Magnetization curves of an Ising model on the pyrochlore lattice, with J₁, J₃, J₃′ and J₄

The infinite pyrochlore lattice has sites (0,0,0), (1,1,0), (1,0,1), (0,1,1), repeated with periods (2,2,0), (2,0,2) and (0,2,2), with metric R² = x² + y² + z². Each site has a spin σ = ±1, and H = Σ J σᵢσⱼ, counting each pair once, with couplings labelled by symmetry class.

class | R² | example | pairs per site
1 | 2 | (0,0,0) to (1,1,0) | 3
3 | 8 | (0,0,0) to (−2,2,0), no site at its midpoint | 3
3′ | 8 | (0,0,0) to (2,2,0), a site at its midpoint | 3
4 | 10 | (0,0,0) to (−3,1,0) | 6

Bound the least energy per site E₀ at each magnetization M from 0 to 1, for (J₁, J₃, J₃′, J₄) = (3, 1, 1, 3), (20, 5, −6, −6), (12, 4, 1, 1), (10, −10, 11, 1) and (4, 1, 2, 1).

With spatial averages M = ⟨σ⟩ and C = ⟨σᵢσⱼ⟩, the energy per site is E = 3J₁C₁ + 3J₃C₃ + 3J₃′C₃′ + 6J₄C₄. An inequality that holds in every state of a small cluster can be averaged over all the cluster's symmetry images. That makes it a linear constraint on these moments in any configuration, periodic or not. Below, a, b, c, … are the values on a cluster's sites, in order, and brackets give the classes of their pairs. Coexisting domains of two structures attain the chord between their points (M, E). Kanamori's method proves a chord to be E₀ by writing E minus the chord as a sum of nonnegative terms.

For (3, 1, 1, 3), E = 9C₁ + 3C₃ + 3C₃′ + 18C₄. A search of periodic cells suggests these structures, with moments (M, C₁, C₃, C₃′, C₄):
I: σ = −1 only where 2x + y ≡ 0, 3 mod 4 (8-site cell); (0, −1/3, −1/3, −1/3, −1/3); E = −11
II: σ = −1 only at (0,0,0), (2,3,1), (3,1,2), (1,2,3), with periods (4,0,0), (0,4,0), (0,0,4) (16-site cell); (1/2, 0, 0, 0, 0); E = 0
III: σ = +1 everywhere; (1, 1, 1, 1, 1); E = 33

On the tetrahedron a (0,0,0), b (−3,1,0), c (−3,0,1), d (0,1,1) [ad, bc in class 1; ab, ac, bd, cd in 4], ⟨(a+b+c+d−1)²⟩ = 5 − 8M + 4C₁ + 8C₄ ≥ 1, as the sum is odd, so L₁ = 1 − 2M + C₁ + 2C₄ ≥ 0.
On the regular tetrahedron a (0,0,0), b (2,2,0), c (2,0,2), d (0,2,2) [bc, bd, cd in 3; ab, ac, ad in 3′], ⟨(a+b+c+d−1)²⟩ = 5 − 8M + 6C₃ + 6C₃′ ≥ 1, so L₂ = 2 − 4M + 3C₃ + 3C₃′ ≥ 0.
Chord I–II is exact, as E − (22M − 11) = 9L₁ + L₂ ≥ 0.
On (0,0,0), (−3,1,0) [in class 4], L₃ = ⟨(1−a)(1−b)⟩ = 1 − 2M + C₄ ≥ 0.
On (0,0,0), (2,2,0) [in class 3′], L₄ = ⟨(1−a)(1−b)⟩ = 1 − 2M + C₃′ ≥ 0.
On (0,0,0), (−2,2,0) [in class 3], L₅ = ⟨(1−a)(1−b)⟩ = 1 − 2M + C₃ ≥ 0.
On (0,0,0), (1,1,0) [in class 1], L₆ = ⟨(1−a)(1−b)⟩ = 1 − 2M + C₁ ≥ 0.
Chord II–III is exact, as E − (66M − 33) = 18L₃ + 3L₄ + 3L₅ + 9L₆ ≥ 0.

So in a field, with energy E − hM, M = 0 for 0 < h < 22, M = 1/2 for 22 < h < 66 and M = 1 for h > 66. A linear program at fixed M also bounds E₀, starting from the range that the one-site moment leaves each term alone (Fréchet's inequalities). The table gives its bound at the M of I and II as larger clusters are admitted, and the worst gap there, relative to the 11 by which I beats a random arrangement with the same M, which has E = 0.

M | 0 | 1/2 | gap
each term alone (Fréchet) | −33 | 0 | 200%
plus L on ≤ 4 sites | −11 | 0 | 0

For (20, 5, −6, −6), E = 60C₁ + 15C₃ − 18C₃′ − 36C₄. The candidates are:
IV: σ = −1 only at (0,0,0), (2,2,0), (1,5,0), (0,1,1), (3,2,1), (1,4,1), (1,3,2), (0,3,3), with periods (2,0,2), (2,4,−2), (−2,4,2) (16-site cell); (0, −1/3, −1/3, 1/3, 1/3); E = −43
V: σ = −1 only at (0,−2,−2), (2,0,−2), (1,3,−2), (0,0,0), (2,2,0), (−1,3,0), (1,5,0), (2,−1,1), (0,1,1), (3,2,1), (1,4,1), (0,−1,3), (3,0,3), (−2,1,3), (1,2,3), (1,1,4), with periods (4,4,0), (4,−4,0), (2,0,6) (48-site cell); (1/3, −1/9, −1/9, 1/3, 4/9); E = −91/3
VI: σ = −1 only at (1,−1,−2), (0,2,−2), (3,0,−1), (0,0,0), (5,1,0), (2,2,0), (−1,3,0), (−1,−2,1), (2,−1,1), (5,0,1), (0,1,1), (3,1,2), (2,4,2), (0,−1,3), (−2,1,3), (1,2,3), with periods (4,4,4), (4,−4,4), (−4,4,4) (64-site cell); (1/2, 1/24, 1/12, 5/12, 11/24); E = −81/4
VII: σ = −1 only at (0,0,0), (2,2,0), (−1,3,0), (1,5,0), (1,−2,3), (−1,0,3), (2,1,3), (0,3,3), with periods (4,4,0), (4,−4,0), (2,0,6) (48-site cell); (2/3, 1/3, 1/3, 5/9, 2/3); E = −9
III: M = 1, E = 21

On (0,0,0), (−3,1,0), (0,1,1) [ac in 1; ab, bc in 4], (a−b+c)² ≥ 1 gives L₇ = 1 + C₁ − 2C₄ ≥ 0.
On the regular tetrahedron a (0,0,0), b (1,1,0), c (1,0,1), d (0,1,1) [all pairs in class 1], ⟨(a+b+c+d−1)²⟩ = 5 − 8M + 12C₁ ≥ 1, so L₈ = 1 − 2M + 3C₁ ≥ 0.
On the sites of L₂, ⟨(b+c+d−a−1)²⟩ = 5 − 4M + 6C₃ − 6C₃′ ≥ 1, so L₉ = 2 − 2M + 3C₃ − 3C₃′ ≥ 0.
On a (4,0,0), b (1,1,0), c (2,2,0), d (1,0,1), e (4,1,1) [ae, bc, bd in 1; cd, ce in a further class 2, with R² = 6; ac in 3; ab, ad, be, de in 4], ⟨(b+c+d−a−e)²⟩ = 5 + 6C₁ − 2C₃ − 8C₄ ≥ 1, so L₁₀ = 2 + 3C₁ − C₃ − 4C₄ ≥ 0.
Chord IV–V is exact, as E − (38M − 43) = 12L₇ + 13L₈ + 6L₉ + 3L₁₀ ≥ 0.
Chord V–VI is not proved: E − ((121/2)M − 217/4) = 6L₅ + (87/8)L₆ + (59/8)L₈ + 6L₉ + 9L₁₀ ≥ 0 falls 15/4 short, at moments (1/2, 0, 0, 1/3, 1/2) for which no structure was found.
Chord VI–VII is not proved: E − ((135/2)M − 231/4) = 6L₅ + (129/8)L₆ + (45/8)L₈ + 6L₉ + 9L₁₀ ≥ 0 falls 15/4 short, at moments (1/2, 0, 0, 1/3, 1/2) for which no structure was found.
Chord VII–III is exact, as E − (90M − 69) = 6L₅ + 33L₆ + 6L₉ + 9L₁₀ ≥ 0.
So M = 0 for 0 < h < 38 and M = 1 for h > 90. This leaves out the structures next to an unproved chord. At M = 0 the linear program's bound, with Fréchet's inequalities always kept, drops from −43 to −45 without L₇, −324/5 without L₈, −65 without L₉ and −45 without L₁₀. No other single L matters there.

For (12, 4, 1, 1), E = 36C₁ + 12C₃ + 3C₃′ + 6C₄. The candidates are:
I: M = 0, E = −19
VIII: σ = −1 only at (0,0,0), (3,3,0), (0,1,1), (4,1,1), (3,2,1), (1,3,2), (1,0,5), (0,1,5), (0,2,6), (1,3,6), with periods (2,0,2), (0,4,0), (6,0,−6) (24-site cell); (1/6, −2/9, −1/3, −1/9, −1/9); E = −13
II: M = 1/2, E = 0
III: M = 1, E = 57

On (0,0,0), (−2,2,0), (−2,0,2) [all pairs in class 3], (a+b+c)² ≥ 1 gives L₁₁ = 1 + 3C₃ ≥ 0.
On the rectangle a (2,−2,0), b (3,−1,0), c (0,0,0), d (1,1,0) [ab, cd in 1; ac, bd in 3; ad, bc in 4], ⟨(a+b+c+d−1)²⟩ = 5 − 8M + 4C₁ + 4C₃ + 4C₄ ≥ 1, so L₁₂ = 1 − 2M + C₁ + C₃ + C₄ ≥ 0.
Chord I–VIII is exact, as E − (36M − 19) = L₂ + 10L₈ + L₁₁ + 6L₁₂ ≥ 0.
On a (3,−1,0), b (4,0,0), c (1,1,0), d (2,2,0), e (−1,3,0), f (0,4,0), g (2,0,2), k (3,1,2), l (0,2,2), m (1,3,2), add these lines, whose means follow the arrows:
  −2(a + b + e + f + g + k + l + m) − 3(c + d) → −22M
  ab + cd + ef → 3C₁
  ac + ak + bd + bg + ce + ck + cm + df + dg + dl + em + fl + gl + km → 14C₃
  ad + bc + cf + de + gm + kl → 6C₄
Over 2¹⁰ states the least sum is −11, so L₁₃ = 11 − 22M + 3C₁ + 14C₃ + 6C₄ ≥ 0.
On a (0,0,0), b (1,1,0), c (2,2,0), d (1,0,1), e (0,1,1), f (3,2,1), g (2,3,1), k (2,0,2), l (3,1,2), m (0,2,2), o (1,3,2), p (2,1,3), r (1,2,3), add:
  −3(b + c + d + e + f + g + k + l + m + o + p + r) → −36M
  5(bd + be + de) + 4(ab + ad + ae) + cf + cg + fg + fl + go + kl + kp + lp + mo + mr + or + pr − 3(bc + dk + em) → 30C₁
  5(ck + cm + km) + bl + bo + df + dr + eg + ep + fr + gp + lo → 24C₃
  −4(ac + ak + am) → −12C₃′
  bp + br + cp + cr + dg + do + ef + el + fm + gk + ko + lm → 12C₄
  bf + bg + cl + co + dl + dp + eo + er + fk + fo + fp + gl + gm + gr + kr + lr + mp + op − 3(bk + bm + cd + ce + dm + ek) → 0, in class 2
Over 2¹³ states the least sum is −22, so L₁₄ = 11 − 18M + 15C₁ + 12C₃ − 6C₃′ + 6C₄ ≥ 0.
Chord VIII–II is not proved: E − (39M − 99/5) = (13/10)L₂ + (97/10)L₈ + (21/5)L₁₂ + (3/20)L₁₃ + (3/20)L₁₄ ≥ 0 falls 3/10 short, at moments (3/10, −2/15, −3/10, 1/30, 1/30) for which no structure was found.
Chord II–III is exact, as E − (114M − 57) = 6L₃ + 3L₄ + 12L₅ + 36L₆ ≥ 0.
So M = 0 for 0 < h < 36 and M = 1 for h > 114. This leaves out the structures next to an unproved chord. At M = 0 the linear program's bound drops from −19 to −21 without L₂, −361/11 without L₈ and −39/2 without L₁₁. No other single L matters there.

For (10, −10, 11, 1), E = 30C₁ − 30C₃ + 33C₃′ + 6C₄. The candidates are:
IX: σ = −1 only at (0,0,0), (1,1,0), (−2,2,0), (−1,3,0), (1,0,1), (0,1,1), (3,2,1), (2,3,1), (0,−2,2), (−2,0,2), (3,1,2), (1,3,2), (0,−1,3), (−1,0,3), (2,1,3), (1,2,3), with periods (4,4,0), (4,0,4), (0,4,4) (32-site cell); (0, 0, 1, −1, 0); E = −63
X: σ = −1 only at (0,0,0), (1,1,0), (−2,2,0), (−1,3,0), (1,0,1), (3,2,1), (0,−2,2), (−2,0,2), (3,1,2), (1,3,2), (−1,0,3), (1,2,3), with periods (4,4,0), (4,0,4), (0,4,4) (32-site cell); (1/4, 0, 1, −1/2, 0); E = −93/2
XI: σ = −1 only at (1,1,0), (0,1,1), (2,3,1), (1,3,2), with periods (2,0,2), (2,4,−2), (−2,4,2) (16-site cell); (1/2, 1/6, 1, 0, 1/6); E = −24
XII: σ = −1 only where x + y − z ≡ 2 mod 8 (8-site cell); (3/4, 1/2, 1, 1/2, 1/2); E = 9/2
III: M = 1, E = 39

On (3,−1,0), (0,0,0), (1,1,0) [bc in 1; ac in 3; ab in 4], (b+c−a)² ≥ 1 gives L₁₅ = 1 + C₁ − C₃ − C₄ ≥ 0.
On a (−1,−1,0), b (0,0,0), c (1,1,0), d (−2,2,0), e (−2,0,2), f (0,2,2), add:
  e − (a + b + c + d + f) → −4M
  ab + bc → 2C₁
  bd − (be + de) → −C₃
  ac + bf + df − ef → 2C₃′
  ad + cd → 2C₄
  cf − ae → 0, in class 2
  af − ce → 0, in a further class 5, with R² = 14
Over 2⁶ states the least sum is −3, so L₁₆ = 3 − 4M + 2C₁ − C₃ + 2C₃′ + 2C₄ ≥ 0.
Chord IX–X is exact, as E − (66M − 63) = 15L₄ + 12L₁₅ + 9L₁₆ + 9(1 − C₃) ≥ 0.
On a (0,−1,−1), b (−1,0,−1), c (2,1,−1), d (1,2,−1), e (−1,−1,0), f (0,0,0), g (1,1,0), k (2,2,0), l (2,−1,1), m (1,0,1), o (0,1,1), p (−1,2,1), r (1,−1,2), s (2,0,2), t (−1,1,2), u (0,2,2), add:
  −6(a + b + c + d + e + k + l + p + r + s + t + u) − 18(f + g + m + o) → −144M
  6(af + bf + cg + dg + ef + fg + fm + fo + gk + gm + go + lm + mo + mr + ms + op + ot + ou) + ab + ae + be + cd + ck + dk + lr + ls + pt + pu + rs + tu → 120C₁
  −5(ac + al + bd + bp + cl + dp + er + et + ks + ku + rt + su) → −60C₃
  2(ao + bm + co + dm + eg + fk + fs + fu + gr + gt + lo + mp) → 24C₃′
  2(ad + ar + bc + bt + cs + du + el + ep + kl + kp + ru + st) → 24C₄
Over 2¹⁶ states the least sum is −108, so L₁₇ = 9 − 12M + 10C₁ − 5C₃ + 2C₃′ + 2C₄ ≥ 0.
Chord X–XI is exact, as E − (90M − 69) = 27L₄ + 3L₁₇ + 15(1 − C₃) ≥ 0.
On the sites of L₁₅, (a+b−c)² ≥ 1 gives L₁₈ = 1 − C₁ − C₃ + C₄ ≥ 0.
On a cluster of 13 sites, optimized weights (not listed), checked on all 2¹³ states, give L₁₉ = 24 − 40M + 21C₁ − 8C₃ + 4C₃′ + 3C₄ ≥ 0.
Chord XI–XII is exact, as E − (114M − 81) = 27L₄ + (3/2)L₁₈ + (3/2)L₁₉ + (33/2)(1 − C₃) ≥ 0.
Chord XII–III is exact, as E − (138M − 99) = 6L₃ + 33L₄ + 30L₆ + 30(1 − C₃) ≥ 0.
So M = 0 for 0 < h < 66, M = 1/4 for 66 < h < 90, M = 1/2 for 90 < h < 114, M = 3/4 for 114 < h < 138 and M = 1 for h > 138. At M = 0 the linear program's bound drops from −63 to −465/7 without L₁₅ and −69 without L₁₆. No other single L matters there.

For (4, 1, 2, 1), E = 12C₁ + 3C₃ + 6C₃′ + 6C₄. The candidates are:
I: M = 0, E = −9
XIII: σ = −1 only where 5x + z ≡ 0, 1, 4, 7, 8 mod 12 (24-site cell); (1/6, −2/9, −1/9, −1/3, −2/9); E = −19/3
II: M = 1/2, E = 0
III: M = 1, E = 27

On a (0,−2,−2), b (2,0,−2), c (2,−2,0), d (0,0,0), e (4,0,0), f (2,2,0), g (2,0,2), k (4,2,2), add:
  −(a + b + c + d + e + f + g + k) → −8M
  bc + bd + cd + ef + eg + fg → 6C₃
  ab + ac + ad + be + bf + ce + cg + df + dg + ek + fk + gk → 12C₃′
Over 2⁸ states the least sum is −6, so L₂₀ = 3 − 4M + 3C₃ + 6C₃′ ≥ 0.
Chord I–XIII is exact, as E − (16M − 9) = 3L₁ + 3L₈ + L₂₀ ≥ 0.
On a (0,−1,−1), b (3,0,−1), c (2,1,−1), d (1,2,−1), e (3,−1,0), f (0,0,0), g (1,1,0), k (2,2,0), l (2,−1,1), m (1,0,1), o (0,1,1), p (3,2,1), r (1,−1,2), s (2,0,2), t (3,1,2), u (0,2,2), add:
  −6(a + c + f + g + k + l + m + o + s + u) − 7(b + d + e + p + r + t) → −102M
  3(bc + cd + dg + dk + el + gm + kp + lr + mr + rs + st) + 2(af + be + cg + fg + fm + fo + gk + go + lm + mo + ms + ou + pt) + ck + ls → 61C₁
  2(ac + al + bp + et + ku + su) + bm + eg + gt + mp → 16C₃
  3(bd + dp + er + rt) + 2(ao + co + dm + fk + fs + fu + gr + lo) → 28C₃′
  3(ab + ae + pu + tu) + 2(bs + bt + ct + ek + ep + lp) + ad + ar + bf + cs + du + ef + kl + op + ot + ru → 34C₄
Over 2¹⁶ states the least sum is −51, so L₂₁ = 51 − 102M + 61C₁ + 16C₃ + 28C₃′ + 34C₄ ≥ 0.
On a cluster of 18 sites, optimized weights (not listed), checked on all 2¹⁸ states, give L₂₂ = 13 − 24M + 15C₁ + 3C₃ + 10C₃′ + 7C₄ ≥ 0.
Chord XIII–II is not proved: E − (19M − 841/86) = (93/172)L₁ + (11/43)L₂ + (28/43)L₈ + (15/172)L₂₁ + (12/43)L₂₂ ≥ 0 falls 12/43 short, at moments (25/86, −6/43, 1/43, −13/43, −6/43) for which no structure was found.
Chord II–III is exact, as E − (54M − 27) = 6L₃ + 6L₄ + 3L₅ + 12L₆ ≥ 0.
So M = 0 for 0 < h < 16 and M = 1 for h > 54. This leaves out the structures next to an unproved chord. At M = 0 the linear program's bound drops from −9 to −405/41 without L₁, −14049/1391 without L₈ and −67/7 without L₂₀. No other single L matters there.

The searches whose results were kept took 4 s.